Two qubits with antisymmetric exchange, and two modes with longitudinal and rotating-wave coupling

With Pauli matrices X, Y, Z and untruncated oscillators a and b, in units of a's quantum,
H = 0.25Z₁ + 0.5Z₂ + X₁Z₂ − Z₁X₂ + a†a + 1.5b†b + 0.3(Z₁ − Z₂)(a + a†) + [(0.6X₂ − 0.6iY₂)b† + h.c.].
Bound the ground energy E from below, by sums of squares and by constraints on the ground state's moments.

Bounds are rounded outwards (lower ones down, upper ones up). Gaps and percentages come from the printed numbers.

H is real. A Ritz state with up to 6 quanta gives E ≤ −2.32807003, which is S ≈ 0.179 below the uncoupled level at −2.149. Dropping the squares A†A with A = 0.3(Z₁ − Z₂) + a and 1.5A†A with A = 0.4X₂ − 0.4iY₂ + b leaves −0.66 + 0.25Z₁ + 0.02Z₂ + X₁Z₂ − Z₁X₂ + 0.18Z₁Z₂, so E ≥ −2.6986, a gap of 2.1 S.

Any other squares A†A may be dropped too, if what remains acts on the qubits alone. Letting A combine a, a†, b, b† and qubit operators of the same symmetry gives −2.3496, closing 94% of that gap. Further terms in A, the best pair first, with the runners-up in brackets:
Z₂b and Z₂b†: −2.3397, 97% closed (in their place, the pair with Y₁Y₂b would reach about −2.3401 and that with X₁Z₂b −2.3412).
Y₁Y₂a and Y₁Y₂a†: −2.3333, 99% closed (in their place, the pair with iY₁X₂a would reach about −2.3333 and that with X₁Z₂a −2.3352).
X₂a and X₂a†: −2.3296, 99.6% closed (in their place, the pair with iY₂a would reach about −2.3298 and that with Z₁a −2.3307).

Allowing every A that is linear in the oscillators is the same as minimizing ⟨H⟩ over moments of degree 2 with all ⟨A†A⟩ ≥ 0, and gives −2.3280717. An eigenstate also has ⟨[H, O]⟩ = 0.
A ground state has ⟨O†[H, O]⟩ ≥ 0 as well, since O cannot lower its energy. The cases that limit the fourth moments are
O = a²: ⟨0.6(Z₁a†²a − Z₂a†²a) + 2a†²a²⟩ ≤ 0.
O = ab: ⟨0.6X₂a†b†a − 0.6iY₂a†b†a + 0.3(Z₁a†b†b − Z₂a†b†b) + 2.5a†b†ab⟩ ≤ 0.
O = b²: ⟨1.2X₂b†²b − 1.2iY₂b†²b + 3b†²b²⟩ ≤ 0.

In the table O runs over the products whose commutator fits the degree, and ⟨Oᵢ†[H, Oⱼ]⟩ is a positive matrix. A row keeps the bound from a subset of its constraints if that came out higher.
constraints | moments | lower bound | gap/S | time
degree 2: squares | 125 | −2.3280717 | 9.3e-6 | 30 ms
and [H, O] | 125 | −2.32807100 | 5.4e-6 | 30 ms
and O†[H, O] | 125 | −2.32807100 | 5.4e-6 | 90 ms
degree 4: squares alone | 571 | −2.3280717 | 9.3e-6 | 0.5 s
and O†[H, O] for O = a², ab, b² | 571 | −2.32807013 | 5.6e-7 | 0.7 s
and [H, O] | 571 | −2.32807006 | 1.7e-7 | 0.9 s
and O†[H, O] | 571 | −2.32807006* | 1.7e-7 | 3 s
*Proved, but the solver was too inaccurate to tell whether these constraints give more.
Squares of degree 4 alone gain nothing, as their quartic terms cannot cancel. The solver's residuals are bounded with the ground state's ‖aᵏψ‖ ≤ 0.6ᵏ and ‖bᵏψ‖ ≤ 0.8ᵏ, which follow from taking those powers for O. Maximizing ⟨H⟩ under the last row's constraints gives E ≤ −2.3280700 with no trial state.

With ⟨H⟩ held below the Ritz bound, the sixth row encloses these moments of the equal mixture of ground states:
moment | first row's optimum (uncertified) | proved
⟨Z₁⟩ | −0.267 | [−0.2674, −0.2673]
⟨Z₂⟩ | −0.305 | [−0.3053, −0.3052]
⟨X₁Z₂⟩ | −0.881 | [−0.8806, −0.8805]
⟨Z₁X₂⟩ | 0.920 | [0.9197, 0.9198]
⟨Z₁a⟩ | −0.115 | [−0.1151, −0.1150]
⟨Z₂a⟩ | 0.101 | [0.1008, 0.1009]
⟨X₂b⟩ | −0.151 | [−0.1513, −0.1512]
⟨iY₂b⟩ | −0.075 | [−0.0748, −0.0747]
⟨a²⟩ | 0.065 | [0.0647, 0.0648]